Ground-state bootstrap of an anharmonic well in a magnetic field

A spinless particle of unit mass and charge moves in ℝ², with ħ = 1, in a uniform field B = 3 across the plane. H = ½(p − A)² + V, with A = ½B(−y, x) and
  V = 0.25(x² − 1)² + 2(y − x²/4)².
Bound the ground energy E₀ on both sides.

Bounds, including those on trial energies, are rounded outwards (lower ones down, upper ones up). Widths, growth factors and percentages come from the printed numbers, and keep two significant digits.

Expanded,
  H = 0.5p_x² + 0.5p_y² − 1.5xp_y + 1.5yp_x + 0.375x⁴ − x²y + 0.625x² + 3.125y² + 0.25.
Means are averaged over the symmetry x → −x with complex conjugation. The equations of motion are
  i[H, x] = p_x + 1.5y
  i[H, y] = p_y − 1.5x
  i[H, p_x] = 1.5p_y − 1.5x³ + 2xy − 1.25x
  i[H, p_y] = −1.5p_x + x² − 6.25y
and stationarity gives
  O = x: ⟨p_x⟩ + 1.5⟨y⟩ = 0
  O = p_y: −1.5⟨p_x⟩ + ⟨x²⟩ − 6.25⟨y⟩ = 0
  O = xy: ⟨xp_y⟩ + ⟨yp_x⟩ − 1.5⟨x²⟩ + 1.5⟨y²⟩ = 0
  O = xp_x: ⟨p_x²⟩ + 1.5⟨xp_y⟩ + 1.5⟨yp_x⟩ − 1.5⟨x⁴⟩ + 2⟨x²y⟩ − 1.25⟨x²⟩ = 0
  O = yp_y: ⟨p_y²⟩ − 1.5⟨xp_y⟩ − 1.5⟨yp_x⟩ + ⟨x²y⟩ − 6.25⟨y²⟩ = 0
No operator lowers the ground energy, so ⟨O†[H, O]⟩ ≥ 0:
  O = x − iy: −⟨xp_y⟩ + ⟨yp_x⟩ + 1.5⟨x²⟩ + 1.5⟨y²⟩ + 1 ≥ 0
  O = p_x + ip_y: −1.5⟨p_x²⟩ − 1.5⟨p_y²⟩ + 1.5⟨x³p_y⟩ + ⟨x²p_x⟩ − 2⟨xyp_y⟩ + 1.25⟨xp_y⟩ − 6.25⟨yp_x⟩ + 2.25⟨x²⟩ − ⟨y⟩ + 3.75 ≥ 0
  O = p_x − ip_y: 1.5⟨p_x²⟩ + 1.5⟨p_y²⟩ − 1.5⟨x³p_y⟩ − ⟨x²p_x⟩ + 2⟨xyp_y⟩ − 1.25⟨xp_y⟩ + 6.25⟨yp_x⟩ + 2.25⟨x²⟩ − ⟨y⟩ + 3.75 ≥ 0
  O = p_x − ix: −⟨p_x²⟩ + 1.5⟨xp_y⟩ − 1.5⟨yp_x⟩ − 1.5⟨x⁴⟩ + 2⟨x²y⟩ + ⟨x²⟩ − ⟨y⟩ + 1.125 ≥ 0
  O = p_y − iy: −⟨p_y²⟩ + 1.5⟨xp_y⟩ − 1.5⟨yp_x⟩ + ⟨x²y⟩ − 6.25⟨y²⟩ + 3.625 ≥ 0
Products of x and p are Weyl-ordered.

The lowest Landau level and V ≥ 0 give E₀ ≥ 1.5. With mixed moments, H equals 1.82 + v†Gv, where the positive pivots of G's Gaussian elimination show that it is a sum of squares:
  v = (ip_y, p_x, y, x², ix, 1), G = [0.5, 0.3978, 1.201, −0.1511, −0.75, 0; 0.3978, 0.5, 0.75, 0, −0.6815, 0; 1.201, 0.75, 3.125, −0.5, −1.707, 0; −0.1511, 0, −0.5, 0.375, 0.1711, −0.2703; −0.75, −0.6815, −1.707, 0.1711, 1.1656, 0; 0, 0, 0, −0.2703, 0, 0.3125], pivots ≈ 0.50, 0.18, 0.010, 0.25, 0.0014, 0.020
So E₀ ≥ 1.82.

By themselves, squares O†O with O above weight 2 add nothing, since their leading terms can't cancel. They count in the rows that impose both ⟨O†O⟩ ≥ 0 and ⟨O†[H, O]⟩ ≥ 0. The weights are 1 for x and 2 for y and each momentum. The table has the least and greatest ⟨H⟩ that the constraints allow, for all O up to a weight, from exactly checked semidefinite duals. The width between them is relative to E₀ − min V ≈ 2.09.

constraints | free moments | lower | upper | width | seconds
squares only | 11 | 1.84 | none | — | 0.01
both, weight 2 | 5 | 1.84 | 2.25 | 0.20 | 0.03
both, weight 3 | 11 | 2.0812 | 2.158 | 0.037 | 0.04
both, weight 4 | 19 | 2.089258 | 2.0904 | 5.5×10⁻⁴ | 0.1
both, weight 5 | 34 | 2.0893220 | 2.089342 | 9.6×10⁻⁶ | 0.4
both, weight 6 | 46 | 2.08932363 | 2.08932365 | 9.6×10⁻⁹ | 2

A trial state with 46 oscillator states a mode gives E₀ ≤ 2.08932365. With constraints left out at weight 4, each bound's distance from the opposite end of the best interval, [2.08932363, 2.08932365], grows by the factor in brackets:

restriction | lower | upper
momenta appear in no product | 2.059 (×460) | 2.25 (×150)
no product of two momenta | 2.0876 (×26) | 2.104 (×14)
no O above weight 2 mixes variables | 2.0795 (×150) | 2.139 (×46)
⟨O†[H, O]⟩ ≥ 0 only to weight 3, stationarity kept | 2.0812 (×120) | 2.146 (×53)
⟨O†O⟩ only to weight 3 | 2.0875 (×28) | 2.101 (×11)

With ⟨H⟩ at most the trial state's energy, the constraints bound other means, beside uncertified values.

mean of | certified at weight 4 | an optimum with squares only
L = xp_y − yp_x | [0.3459, 0.3498] | 1.16
x² + y² | [0.7247, 0.7272] | 1.30
y | [0.13248, 0.13306] | 0.27
x² − y² | [0.3351, 0.3373] | 0.85
(x² + y²)² | [1.0858, 1.0903] | not fixed

The trial states (x + iy)ᵐ exp(−(x² + y²)/4v) have energies
  m = 0: 0.25/v + 0.25 + 3.75v + 1.125v² ≤ 2.257 at v = 0.24
  m = 1: 0.5/v − 1.25 + 7.5v + 3.375v² ≤ 2.828 at v = 0.23
At B = 0, weight 4 and a trial state put the ground energy in [1.435508, 1.435534], so the diamagnetic shift is in [0.6537896, 0.6538157]. Keeping the zero-field state adds B²⟨x² + y²⟩/8 ≈ 1.026, which is 57% above the shift's upper bound. In other fields, at weight 4:

B | E₀ | ⟨xp_y − yp_x⟩
1.5 | [1.62208, 1.62233] | [0.1607, 0.1614]
4.5 | [2.6967, 2.7013] | [0.570, 0.624]
6 | [3.366, 3.379] | [0.85, 1.11]